Pairing of 48 active spin-½ fermions in momentum shells of a periodic cube: quasi-spin bounds

Above two frozen levels, the model keeps three levels at ε = 0, 1, 2 (in model units), with room for Ω = 12, 8, 6 time-reversed pairs. All 48 spin-½ fermions are paired (seniority 0). With p_j pairs in level j, and S₊ = Σ S_j₊ creating a pair in any state,
H = 2 p₂ + 4 p₃ − G S₊S₋, G = 0.08.
Bound the lowest energy E in this sector.

Bounds are rounded outwards (lower ones down, upper ones up), and the terms that go into them to the safe side. Gaps come from the printed numbers, unless stated otherwise.

The levels are quasi-spins 6, 4, 3, with S_j₊S_j₋ = p_j(Ω_j − p_j + 1). The Fermi sea p = (12, 8, 4) gives E ≤ 32 − 0.08·(12·1 + 8·1 + 4·3) = 29.44. The total quasi-spin is ≤ 13, so its Casimir gives S₊S₋ ≤ 24·3 = 72 and E ≥ 32 − 0.08·72 = 26.24. The state φ that attains 72 fills each level to 12/13, and has energy (12/13)·40 − 5.76 ≤ 31.164.

Schur complement. The state φ draws 24 of 26 places without replacement, so its energy variance is (24·2/25)·[128/26 − (40/26)²] ≤ 4.908. Orthogonal to φ the quasi-spin is ≤ 12, so S₊S₋ ≤ 23·2 and H ≥ 32 − 0.08·46 = 28.32. With φ's energy rounded down, the lower root of (31.163 − E)(28.32 − E) = 4.908 gives E ≥ 27.109.

Hole pairs as bosons. The full levels have Σ 2ε_jΩ_j = 40, and S₊S₋ = S₋S₊ + 22. Since Ω_j − p_j ≥ S_j₋S_j₊/Ω_j, Cauchy–Schwarz shows that each of the 2 missing pairs takes away at most z, for any z > 4 with G Σ Ω_j/(z − 2ε_j) ≤ 1. At z = 4.834 that sum is 0.08·(12/4.834 + 8/2.834 + 6/0.834) < 1, so E ≥ 40 − 1.76 − 2·4.834 ≥ 28.572.

Barta. No off-diagonal element of H is positive, so E is at least the least local energy Hψ/ψ of any ψ > 0. With the amplitude Π x_j^p_j on each placement of the 24 pairs, Hψ/ψ = Σ 2ε_j p_j − G[24 + (Σ p_j/x_j)(Σ (Ω_j − p_j) x_j)]. For x = 1, 0.586, 0.173, the five lowest of the 6 fillings p and the highest are
(12, 8, 4): 32 − 0.08·(24 + 48.7733·0.346) ≥ 28.729
(12, 6, 6): 36 − 0.08·(24 + 56.921·1.172) ≥ 28.743
(10, 8, 6): 40 − 0.08·(24 + 58.334·2) ≥ 28.746
(11, 7, 6): 38 − 0.08·(24 + 57.6275·1.586) ≥ 28.768
(12, 7, 5): 34 − 0.08·(24 + 52.8472·0.759) ≥ 28.871
(11, 8, 5): 36 − 0.08·(24 + 53.5537·1.173) ≥ 29.054
So E ≥ 28.729.

Cauchy–Schwarz. Here the hole ordering S₊S₋ = S₋S₊ + 22 does better. With weights w = 0.2092, 0.2472, 0.5436 of sum 1, S₋S₊ ≤ Σ S_j₋S_j₊/w_j, so H ≥ Σ f_j(p_j) − 1.76 with convex f_j:
f₁ = −(0.08/0.2092)(p + 1)(12 − p), increments −3.824, −3.059, −2.294, −1.530, …, 4.589
f₂ = 2 p − (0.08/0.2472)(p + 1)(8 − p), increments 0.058, 0.706, 1.353, 2.000, 2.647, 3.294, 3.942, 4.589
f₃ = 4 p − (0.08/0.5436)(p + 1)(6 − p), increments 3.411, 3.706, 4.000, 4.294, 4.589, 4.883
The 24 smallest increments end at 4.589 (next: 4.589) and give p = (12, 7, 5), so E ≥ 0 + 11.411 + 19.1169 − 1.76 ≥ 28.7679.

The projected BCS state (S₁₊ + 0.57 S₂₊ + 0.16 S₃₊)²⁴|0⟩/24! has a squared norm of about 1.12×10⁻⁹, the t²⁴ coefficient of (1 + t)¹² (1 + 0.3249 t)⁸ (1 + 0.0256 t)⁶. It has ⟨p⟩ ≈ 11.9, 7.79, 4.31 and, from unrounded values, Σ 2ε_j⟨p_j⟩ ≤ 32.814803 and ⟨S₊S₋⟩ ≥ 50.351258, so E ≤ 32.814803 − 0.08·50.351258 ≤ 28.78671. Barta's least and greatest local energies Hψ/ψ for a converged ψ > 0 (6 components, 5 ms) give 28.78609 ≤ E ≤ 28.78610, with ⟨p⟩ ≈ 11.9, 7.80, 4.30. That upper bound is a gain of 0.6539 on the sea, of which this projected state misses 0.093%.

The column G = 0.08 gives the gap from each lower bound above to 28.78610, as a share of that gain. The other two use their own gains, and retuned, unrounded bounds.
method | G = 0.02 | G = 0.08 | G = 0.32 | time
Casimir | 2462% | 389% | 51% | <1 ms
Schur | 3749% | 256% | 5.5% | <1 ms
bosons | 146% | 33% | 7.9% | 40 ms
Barta | 18% | 8.7% | 0.35% | 10 ms
Cauchy–Schwarz | 0.064% | 2.8% | 7.9% | 20 ms